A one-dimensional cluster ABC with contact forces

The real line holds one particle A of mass 1, one particle B of mass 2 and one particle C of mass 5. H = Σpᵢ²/2mᵢ + Σgᵢⱼδ(xᵢ − xⱼ) over three pairs (ħ = 1), where g(AB) = 0, g(AC) = −4 and g(BC) = −1. Is ABC stable, and where is the bottom E of its spectrum?

Decimal bounds, including those on the margin of stability, are rounded outwards (lower ones down, upper ones up). Percentages come from the printed bounds.

A pair of reduced mass μ has the cusp exp(−κ|x|), with κ = −μg: κ(AB) = 0 × 2/3 = 0, κ(AC) = 4 × 5/6 = 10/3 and κ(BC) = 1 × 10/7 = 10/7. So AC is bound at −½ × 10/3 × 4 = −20/3 and BC is bound at −½ × 10/7 × 1 = −5/7.

Hall–Post: the internal kinetic energy is the sum of the pairs' relative ones with weights (mᵢ + mⱼ)/8, and each weight divides that pair's energy. That gives E ≥ −(20/3)/(3/4) − (5/7)/(7/8) = −4280/441 ≥ −9.7053.

Barta: E is at least the least Hψ/ψ of any positive ψ. The product ψ of the three cusps cancels every δ, and decays in each gap at the rate a = Σκ of the pairs spanning it. With vᵢ = −∂ᵢ ln ψ/mᵢ, the three orderings up to reflection have
ordering | a | v | Hψ/ψ = −Σ½mv² | probability
ABC | 10/3, 100/21 | −10/3, −5/7, 20/21 | −50/9 − 25/49 − 1000/441 = −25/3 | 3/20
ACB | 10/3, 10/7 | −10/3, 8/21, 5/7 | −50/9 − 160/441 − 25/49 = −45/7 | 1/2
BAC | 10/7, 100/21 | −5/7, −10/3, 20/21 | −25/49 − 50/9 − 1000/441 = −25/3 | 7/20
The least value, in ABC and BAC, proves E ≥ −25/3 ≥ −8.3334. The probabilities go as 1/Πa, and averaging gives E ≤ −155/21 ≤ −7.3809.

The v need not be a gradient. Squaring ∂ᵢ + mᵢvᵢ proves E ≥ −max Σ½mv² whenever the separation speeds of two neighbours, before and after their exchange, add up to at least −2g: 0 for AB, 8 for AC and 2 for BC. The optimum rounds to this, with v reversed and negated in mirror images.
ordering | v | Σ½mv²
ABC | −3.13, −0.7, 0.9 | 7.41345
ACB | −3.57, 0.4, 0.8 | 7.41245
BAC | −0.7, −3.13, 0.9 | 7.41345
In ACB, for instance, AC has 3.97 + 4.03 = 8 with CAB and CB has 0.4 + 1.6 = 2 with ABC. Hence E ≥ −7.41345.

For an upper bound, let the rate in a gap depend freely on the two groups that it separates: a = 3.4 for A–BC, 1.5 for B–AC and 4.6 for C–AB.
ordering | probability | v | Σ½mv² | contacts Σga
ABC | 0.1579 | −3.4, −0.6, 0.92 | 8.256 | −4.6
ACB | 0.4842 | −3.4, 0.38, 0.75 | 6.704 | −13.6 − 1.5 = −15.1
BAC | 0.3579 | −0.75, −3.1, 0.92 | 7.484 | −18.4
The unrounded entries give E ≤ −7.3953, and sums of 3, 8 and 24 such functions give −7.3999, −7.4031 and −7.4036 (0.58 s).

Against E ≤ −7.4036, relative gaps are 31% for Hall–Post, 13% for Barta and 0.13% for the unrounded v, whose bound is −7.4130 (8 ms). Uncertified, the optimum's multipliers (and the trial state) give probability 0.467 (0.476) to ACB, 0.369 (0.363) to BAC and 0.164 (0.161) to ABC, while ⟨δ⟩ is 1.03 (1.06) for AB, 3.33 (3.34) for AC and 1.49 (1.46) for BC.

Thresholds are −20/3 for B + AC, −5/7 for A + BC and 0 for C + AB. So ABC is stable, by at least 0.7369 and at most 0.7464, against B + AC.